A lower bound worked in full for fluorodiacetylene (C₄HF), (4e, 4o)

The model geometry is linear, with these bond lengths in Å: C1–C2 1.20; C2–C3 1.36; C3–C4 1.20; C4–F 1.28; C1–H 1.05. H is the Coulomb Hamiltonian of 4 electrons in the 4 natural orbitals of a ¹A₁ CASSCF/cc-pVDZ solution, with 15 inner orbitals (11 a₁, 2 b₁, 2 b₂) kept full.

Orbitals (C2v labels; main atomic weights):
1 (b₁), 2 (b₂): π(C3–C4); C3 2p 51%, C4 2p 45%
3 (b₁), 4 (b₂): π*(C3–C4); C4 2p 50%, C3 2p 42%

With E_pq = Σ_σ a†_pσ a_qσ, and leaving out the constant energy of the nuclei and inner orbitals, H = Σ h_pq E_pq + ½ Σ (pq|rs)(E_pq E_rs − δ_qr E_ps). The integrals below, rounded to whole millihartrees (mEh), define this finite model, whose lower bounds say nothing about the continuum. Those not related to them by permutation symmetry are zero.
h₁₁ = −1791, h₂₂ = −1791, h₃₃ = −1416, h₄₄ = −1416, h₁₃ = 16, h₂₄ = 16
(11|11) = 484, (22|22) = 484, (33|33) = 525, (44|44) = 525, (11|22) = 445, (11|33) = 489, (11|44) = 454, (22|33) = 454, (22|44) = 489, (33|44) = 484
(12|12) = 20, (13|13) = 139, (14|14) = 14, (23|23) = 14, (24|24) = 139, (34|34) = 20
(11|13) = −7, (11|24) = −6, (12|34) = 17, (13|22) = −6, (13|24) = 112, (13|33) = −23, (13|44) = −19, (14|23) = 14, (14|34) = −2, (22|24) = −7, (23|34) = −2, (24|33) = −19, (24|44) = −23

Enclose its lowest singlet energy E by a trial state and a certificate short enough to check.

Energy bounds are rounded outwards (lower ones down, upper ones up), and floors on eigenvalues and the certificate's constant are rounded down. Gaps come from the printed energies.

The determinant Φ with occupations |2200⟩ has E₀ = 2h₁₁ + 2h₂₂ + (11|11) + (22|22) + 4(11|22) − 2(12|12) = −4456. These orthogonal functions have its spin:
E₃₁E₄₂Φ, with squared norm 4 and coupling to Φ 4(13|24) − 2(14|23) = 420
E₃₁²Φ/2, with coupling to Φ (13|13) = 139, lies −2h₁₁ + 2h₃₃ − (11|11) + (33|33) − 4(11|22) + 4(22|33) + 2(12|12) − 2(23|23) = 839 above it
E₄₂²Φ/2, with coupling to Φ (24|24) = 139
E₃₁²E₄₂²Φ/4, with coupling to Φ 0
On Φ and these, H − E₀ has the lower triangle [0; 420, 4404; 139, 414, 839; 139, 414, 0, 839; 0, 420, 139, 139, 1738]. The coefficients 1, −0.07, −0.13, −0.13, 0.04 give E ≤ −4456 − 68.535/1.055 ≤ −4520.96. Full CI, which is numerically exact, gives E ≤ −4522.911, so the correlation energy E₀ − E is 66.911 mEh.

On 4 electrons, H is a sum over pairs of K = (h + h′)/3 + v, where h and h′ act on the pair's two electrons and v is their repulsion. A singlet has on average 3 singlet and 3 triplet pairs. Each costs at least K's lowest eigenvalue for its spin (the D condition). The normalized pair 11 has 2×(−1791)/3 + 484 = −710.0, and 12 has (−1791 − 1791)/3 + 445 ± 20. Here are K's blocks, as rounded lower triangles, each with a floor on its eigenvalues that was proved by exact elimination.
Singlet 11, 13, 22, 24, 33, 44: [−710.0; −2.4, −441.0; 20.0, 0, −710.0; 0, 31.0, −2.4, −441.0; 139.0, −25.0, 14.0, −2.8, −419.0; 14.0, −2.8, 139.0, −25.0, 20.0, −419.0] ≥ −776.5
Singlet 12, 14, 23, 34: [−729.0; −0.7, −601.0; −0.7, 129.0, −601.0; 126.0, −15.7, −15.7, −440.0] ≥ −776.4
Triplet 12, 14, 23, 34: [−769.0; −0.7, −629.0; 0.7, −95.0, −629.0; 98.0, −11.7, 11.7, −480.0] ≥ −799.2
Triplet 13, 24: [−719.0; 3.0, −719.0] ≥ −722.0
So E ≥ −3×776.5 − 3×799.2 = −4727.1, a gap of 305% of the correlation energy.

Holes give the Q condition. The full shell has the Fock elements F₁₁ = −1791 + 484 + 2×445 − 20 + 2×489 − 139 + 2×454 − 14 = 1296, F₂₂ = −1791 + 484 + 2×445 − 20 + 2×454 − 14 + 2×489 − 139 = 1296, F₃₃ = −1416 + 525 + 2×489 − 139 + 2×454 − 14 + 2×484 − 20 = 1790, F₄₄ = −1416 + 525 + 2×454 − 14 + 2×489 − 139 + 2×484 − 20 = 1790, F₁₃ = −62 and F₂₄ = −62, and the energy tr(h + F) = −242. Its 4 holes have −F for h and the same repulsion, and form 3 singlet and 3 triplet pairs.
Singlet 11, 13, 22, 24, 33, 44: [−380.0; 19.3, −400.7; 20.0, 0, −380.0; 0, 31.0, 19.3, −400.7; 139.0, −3.3, 14.0, −2.8, −668.3; 14.0, −2.8, 139.0, −3.3, 20.0, −668.3] ≥ −735.2
Singlet 12, 14, 23, 34: [−399.0; 14.7, −560.7; 14.7, 129.0, −560.7; 126.0, −0.3, −0.3, −689.3] ≥ −736.6
Triplet 12, 14, 23, 34: [−439.0; 14.7, −588.7; −14.7, −95.0, −588.7; 98.0, 3.7, −3.7, −729.3] ≥ −759.4
Triplet 13, 24: [−678.7; 3.0, −678.7] ≥ −681.7
So E ≥ −242 − 3×736.6 − 3×759.4 = −4730.0, a gap of 309%.

Subtracting squares first does better. Let γ_pq = ⟨E_pq⟩ and Γ_pq,rs = Σ_στ ⟨a†_pσ a†_qτ a_sτ a_rσ⟩ = Γ_qp,sr = Γ_rs,pq in a real state, so that ⟨H⟩ = Σ h_pq γ_pq + ½ Σ (pr|qs) Γ_pq,rs. ‖B‖² is ⟨B†B⟩ summed over any spin components, P†_pq = a†_p↑a†_q↓ + a†_q↑a†_p↓ (one term if p = q), and σ_pq = a†_p σ a_q with Pauli's matrices.
s₁ = ‖E₂₄ + 0.49E₁₃ + 0.21E₃₁ + 0.2E₄₂‖² = 0.0441γ₁₁ + 0.04γ₂₂ + 0.2401γ₃₃ + γ₄₄ + 0.2842Γ₁₃,₃₁ + 1.04Γ₂₄,₄₂ + 0.2058Γ₁₁,₃₃ + 0.616Γ₁₂,₃₄ + 1.064Γ₁₄,₃₂ + 0.4Γ₂₂,₄₄
s₂ = ‖E₁₃ + 0.15E₄₂ + 0.13E₃₁ − 0.08E₄₄‖² = 0.0169γ₁₁ + 0.0225γ₂₂ + γ₃₃ + 0.0064γ₄₄ − 0.024γ₂₄ + 1.0169Γ₁₃,₃₁ + 0.0225Γ₂₄,₄₂ + 0.0064Γ₄₄,₄₄ + 0.26Γ₁₁,₃₃ + 0.3Γ₁₂,₃₄ + 0.039Γ₁₄,₃₂ − 0.1808Γ₁₄,₃₄ − 0.024Γ₂₄,₄₄
s₃ = ‖P†₂₂ + 0.89P†₁₁ + 0.15P†₄₄ + 0.14P†₃₃‖² = 1.8342 − 0.7921γ₁₁ − γ₂₂ − 0.0196γ₃₃ − 0.0225γ₄₄ + 0.39605Γ₁₁,₁₁ + 0.5Γ₂₂,₂₂ + 0.0098Γ₃₃,₃₃ + 0.01125Γ₄₄,₄₄ + 0.89Γ₁₁,₂₂ + 0.1246Γ₁₁,₃₃ + 0.1335Γ₁₁,₄₄ + 0.14Γ₂₂,₃₃ + 0.15Γ₂₂,₄₄ + 0.021Γ₃₃,₄₄
s₄ = ‖σ₂₄ + 0.99σ₁₃ − 0.19σ₃₁ − 0.19σ₄₂‖² = 0.1083γ₁₁ + 0.1083γ₂₂ + 2.9403γ₃₃ + 3γ₄₄ − 2.0324Γ₁₃,₁₃ − 1.0162Γ₁₃,₃₁ − 2.0722Γ₂₄,₂₄ − 1.0361Γ₂₄,₄₂ + 1.1286Γ₁₁,₃₃ + 0.7562Γ₁₂,₃₄ + 1.5124Γ₁₂,₄₃ − 4.1044Γ₁₄,₂₃ − 2.0522Γ₁₄,₃₂ + 1.14Γ₂₂,₄₄
s₅ = ‖E₂₁ + 0.9E₄₃ − 0.83E₁₂ − 0.76E₃₄‖² = γ₁₁ + 0.6889γ₂₂ + 0.81γ₃₃ + 0.5776γ₄₄ + 1.6889Γ₁₂,₂₁ + 1.3876Γ₃₄,₄₃ − 1.66Γ₁₁,₂₂ − 3.014Γ₁₃,₂₄ + 3.0616Γ₁₄,₂₃ − 1.368Γ₃₃,₄₄
s₆ = ‖E₁₂ + 0.94E₃₄ + 0.84E₂₁ + 0.78E₄₃‖² = 0.7056γ₁₁ + γ₂₂ + 0.6084γ₃₃ + 0.8836γ₄₄ + 1.7056Γ₁₂,₂₁ + 1.492Γ₃₄,₄₃ + 1.68Γ₁₁,₂₂ + 3.1392Γ₁₃,₂₄ + 3.1904Γ₁₄,₂₃ + 1.4664Γ₃₃,₄₄
s₇ = ‖P†₁₁ − 0.89P†₂₂ + 0.13P†₃₃ − 0.11P†₄₄‖² = 1.8211 − γ₁₁ − 0.7921γ₂₂ − 0.0169γ₃₃ − 0.0121γ₄₄ + 0.5Γ₁₁,₁₁ + 0.39605Γ₂₂,₂₂ + 0.00845Γ₃₃,₃₃ + 0.00605Γ₄₄,₄₄ − 0.89Γ₁₁,₂₂ + 0.13Γ₁₁,₃₃ − 0.11Γ₁₁,₄₄ − 0.1157Γ₂₂,₃₃ + 0.0979Γ₂₂,₄₄ − 0.0143Γ₃₃,₄₄
s₈ = ‖E₁₄ + 0.95E₂₃‖² = 0.9025γ₃₃ + γ₄₄ + Γ₁₄,₄₁ + 0.9025Γ₂₃,₃₂ + 1.9Γ₁₃,₄₂

In ⟨H⟩ − 240.9s₁ − 179.4s₂ − 62s₃ − 15.8s₄ − 22s₅ − 9s₆ − 17s₇ − 47.8s₈, these coefficients change:
constant: −1.8342×62 − 1.8211×17 ≥ −144.68
γ₁₁: −1791 − 0.0441×240.9 − 0.0169×179.4 + 0.7921×62 − 0.1083×15.8 − 22 − 0.7056×9 + 17 ≈ −1768.61
γ₂₂: −1791 − 0.04×240.9 − 0.0225×179.4 + 62 − 0.1083×15.8 − 0.6889×22 − 9 + 0.7921×17 ≈ −1755.07
γ₃₃: −1416 − 0.2401×240.9 − 179.4 + 0.0196×62 − 2.9403×15.8 − 0.81×22 − 0.6084×9 + 0.0169×17 − 0.9025×47.8 ≈ −1764.63
γ₄₄: −1416 − 240.9 − 0.0064×179.4 + 0.0225×62 − 3×15.8 − 0.5776×22 − 0.8836×9 + 0.0121×17 − 47.8 ≈ −1772.31
γ₂₄: 32 + 0.024×179.4 ≈ 36.31
Γ₁₁,₁₁: 242 − 0.39605×62 − 0.5×17 ≈ 208.94
Γ₁₂,₂₁: 20 − 1.6889×22 − 1.7056×9 ≈ −32.51
Γ₁₃,₁₃: 489 + 2.0324×15.8 ≈ 521.11
Γ₁₃,₃₁: 139 − 0.2842×240.9 − 1.0169×179.4 + 1.0162×15.8 ≈ −95.84
Γ₁₄,₄₁: 14 − 47.8 = −33.8
Γ₂₂,₂₂: 242 − 0.5×62 − 0.39605×17 ≈ 204.27
Γ₂₃,₃₂: 14 − 0.9025×47.8 ≈ −29.14
Γ₂₄,₂₄: 489 + 2.0722×15.8 ≈ 521.74
Γ₂₄,₄₂: 139 − 1.04×240.9 − 0.0225×179.4 + 1.0361×15.8 ≈ −99.2
Γ₃₃,₃₃: 262.5 − 0.0098×62 − 0.00845×17 ≈ 261.75
Γ₃₄,₄₃: 20 − 1.3876×22 − 1.492×9 ≈ −23.96
Γ₄₄,₄₄: 262.5 − 0.0064×179.4 − 0.01125×62 − 0.00605×17 ≈ 260.55
Γ₁₁,₂₂: 20 − 0.89×62 + 1.66×22 − 1.68×9 + 0.89×17 = 1.35
Γ₁₁,₃₃: 139 − 0.2058×240.9 − 0.26×179.4 − 0.1246×62 − 1.1286×15.8 − 0.13×17 ≈ 15.01
Γ₁₁,₄₄: 14 − 0.1335×62 + 0.11×17 ≈ 7.59
Γ₁₂,₃₄: 224 − 0.616×240.9 − 0.3×179.4 − 0.7562×15.8 ≈ 9.84
Γ₁₂,₄₃: 28 − 1.5124×15.8 ≈ 4.1
Γ₁₃,₂₄: 34 + 3.014×22 − 3.1392×9 ≈ 72.06
Γ₁₃,₄₂: 28 − 1.9×47.8 = −62.82
Γ₁₄,₂₃: 34 + 4.1044×15.8 − 3.0616×22 − 3.1904×9 ≈ 2.78
Γ₁₄,₃₂: 224 − 1.064×240.9 − 0.039×179.4 + 2.0522×15.8 ≈ −6.89
Γ₁₄,₃₄: −38 + 0.1808×179.4 ≈ −5.56
Γ₂₂,₃₃: 14 − 0.14×62 + 0.1157×17 ≈ 7.29
Γ₂₂,₄₄: 139 − 0.4×240.9 − 0.15×62 − 1.14×15.8 − 0.0979×17 ≈ 13.66
Γ₂₄,₄₄: −46 + 0.024×179.4 ≈ −41.69
Γ₃₃,₄₄: 20 − 0.021×62 + 1.368×22 − 1.4664×9 + 0.0143×17 ≈ 35.84
Sharing each, unrounded, among its equal moments gives new integrals, and a new K.
Singlet 11, 13, 22, 24, 33, 44: [−761.18; −2.36, −752.47; 1.35, 0, −761.51; 0, 4.62, −1.34, −753.25; 15.01, −24.98, 7.29, −2.83, −652.92; 7.59, −2.83, 13.66, −20.93, 35.84, −660.44] ≥ −763.79
Singlet 12, 14, 23, 34: [−762.07; 0.05, −760.10; −0.67, −2.05, −748.37; 6.97, 0.55, −14.95, −718.93] ≥ −763.47
Triplet 12, 14, 23, 34: [−697.05; 0.05, −692.50; 0.67, 4.84, −690.09; 2.87, 4.55, 10.95, −671.02] ≥ −697.47
Triplet 13, 24: [−560.79; 67.44, −554.85] ≥ −625.33
So E ≥ −144.68 − 3×763.79 − 3×697.47 = −4528.46, a gap of 8.3%, and with the short trial state −4528.46 ≤ E ≤ −4520.96.

What each square buys, with the weights optimized afresh each time:
square | E ≥ with those up to it | E ≥ with all but it
s₁ | −4602.2 | −4679.7
s₂ | −4587.0 | −4566.4
s₃ | −4561.9 | −4559.4
s₄ | −4545.2 | −4543.0
s₅ | −4539.5 | −4534.9
s₆ | −4536.7 | −4539.5
s₇ | −4532.9 | −4536.5
s₈ | −4527.9 | −4532.9

A semidefinite program over all squares of aa, a†a† and a†a (DQG) certifies −4524.889 (a gap of 3.0%, in 0.04 s). Adding T1 and T2′, the sums of two squares of cubic operators whose three-electron terms cancel, gives −4523.486 (a gap of 0.86%, in 0.08 s).